Free energy of the spin-½ XY ferromagnet in a field on the medial martini lattice at T = 3

The infinite medial martini lattice has sites A to F in each cell (x,y). The bonds are A–B, A–C, A–E(1,−1), A–F(0,−1), B–C, B–D, B–E, C–D, C–F, D–E, D–F, E–F(−1,0) and their translates, where a bare letter means cell 0. Each site has Pauli matrices X, Y, Z, and H is the sum of −XᵢXⱼ − YᵢYⱼ over bonds and −Zᵢ over sites. Bound f = −T ln tr e^(−H/T) per site.

Bounds are rounded outwards (lower ones down, upper ones up). Gaps and their scale Δ come from the printed numbers, and Δ is rounded up.

Cover the lattice with copies of a tile of N sites. The product of their Gibbs states gives Nf ≤ −T ln tr e^(−H_tile/T) + ⟨cut bonds⟩ (Gibbs–Bogoliubov). For a lower bound, put bonds related by H's symmetries in one class, and divide each coupling in the tile by the share of its class that the tiles keep. H is then the mean of that tiling's symmetric images, and as f is concave in H, Nf is at least the scaled tile's free energy.

The tile 1 = A, 2 = B, 3 = C, 4 = D, 5 = E, 6 = F has these levels, with Sᶻ = ΣZᵢ/2.
Sᶻ = 0: the characteristic polynomial has the factor E³ + 4E² − 24E − 24, and the levels are −3 − √65, −6.955 (×2), −4, −2 (×3), −0.896 (×2), 0 (×2), 3 − √5 (×2), 3.851 (×2), −3 + √65, 3 + √5 (×2), 6 (×2)
Sᶻ = ±1: −10.024, −5.357 (×2), −2.179, −1.762 (×2), −0.162 (×2), 1.162, 2, 3.897 (×2), 5.041, 5.384 (×2)
Sᶻ = ±2: on ↑↑↑↑↑↓, ↑↑↑↑↓↑, ↑↑↑↓↑↑, ↑↑↓↑↑↑, ↑↓↑↑↑↑, ↓↑↑↑↑↑, [0, 0, −2, −2, 0, 0; 0, 0, −2, 0, −2, 0; −2, −2, 0, −2, −2, 0; −2, 0, −2, 0, −2, −2; 0, −2, −2, −2, 0, −2; 0, 0, 0, −2, −2, 0] gives −2 − 2√5, 1 − √5 (×2), −2 + 2√5, 1 + √5 (×2)
Sᶻ = ±3: 0
These are without the field, which adds −2 Sᶻ.
With them unrounded, the trace is e^(4.01) + e^(3.69) + e^(3.49) + e^(2.67) + 2e^(2.45) + … ≈ 260.5, and the cut bonds average zero, so f ≤ −2.7813. It lacks a class of bond, and so gives no lower bound.

These are the bounds from the most compact tiles found, with times that leave out that search.
N | bonds kept | f ≥ | f ≤ | time
6 | 9 of 12 | – | −2.7813 | 0.02 s
12 | 19 of 24 | −3.1402 | −2.7992 | 3 s

Now order the sites by y, then x, then letter. Give each a shield, a few earlier sites, and let h be its bonds to earlier sites plus its field. By strong subadditivity, f is at least the mean over sites of ⟨h⟩ − T[S(site and shield) − S(shield)]. Each term alone is at least −T ln λmax(R), where R is e^(−h/T) traced over the site.
A has the earlier neighbours E(1,−1), F(0,−1), and R has eigenvalues 2.112, 2.547, 2.651, 3.086. Its shield then grows by F(−1,0), E(2,−1).
B has the earlier neighbour A, and R has eigenvalues 2.321, 2.372. Its shield then grows by F(−1,0), E(2,−1), F(1,−1).
C has the earlier neighbours B, A, and R has eigenvalues 2.112, 2.547, 2.651, 3.086. Its shield then grows by F(−1,0), E(2,−1).
D has the earlier neighbours C, B, and R has eigenvalues 2.112, 2.547, 2.651, 3.086. Its shield then grows by F(−1,0), E(2,−1).
E has the earlier neighbours D, B, F(−1,0), and R has eigenvalues 2.321 (×2), 2.372 (×2), 2.789, 2.950, 3.887, 3.945. Its shield then grows by E(−1,0).
F has the earlier neighbours D, C, and R has eigenvalues 2.112, 2.547, 2.651, 3.086. Its shield then grows by E(2,−1), F(1,−1).
So −(1/2) ln(3.086 × 2.372 × 3.086 × 3.086 × 3.945 × 3.086) gives f ≥ −3.38. The Markov entropy decomposition instead minimizes that mean over density matrices that agree wherever their images under H's symmetries overlap, with shields grown to k sites. Its gap to the best tiling's f ≤ −2.7992 is given relative to Δ = 0.889, the most that the best lower bound lets f lie below −T ln 2.
k | unknown averages | f ≥ | gap/Δ | time
1 | 42 | −3.0371 | 27% | 0.4 s
2 | 48 | −3.0082 | 24% | 0.3 s
3 | 159 | −2.9701 | 19% | 0.4 s
4 | 686 | −2.9675 | 19% | 2 s

These are some uncertified averages in the density matrices that attain those bounds, with a dash where none of them holds the sites.
average | k = 1 | k = 2 | k = 4
⟨XX⟩ on A, B | 0.393 | 0.386 | 0.363
⟨XX⟩ on A, E(1,−1) | 0.410 | 0.384 | 0.343
⟨XX⟩ on B, C | 0.421 | 0.407 | 0.412
⟨Z⟩ on A | 0.206 | 0.209 | 0.216
⟨Z⟩ on B | 0.206 | 0.209 | 0.210
⟨XX⟩ on B, F(−1,0) | 0.502 | 0.284 | 0.139
⟨XX⟩ on A, F(−1,0) | – | 0.478 | 0.075
⟨XX⟩ on D, F(−1,0) | 0.502 | 0.500 | 0.140

For comparison, the high-temperature series −T ln 2 − (5/2)T⁻¹ − (5/3)T⁻² + (41/12)T⁻³ is no bound. It is set beside the bounds on f here.
T | k = 3 ≥ | tiles ≤ | series
12 | −8.537 | −8.499 | −8.536
6 | −4.608 | −4.528 | −4.606
3 | −2.971 | −2.799 | −2.971
3/2 | −2.551 | −2.221 | −2.435
3/4 | −2.544 | −2.075 | 1.283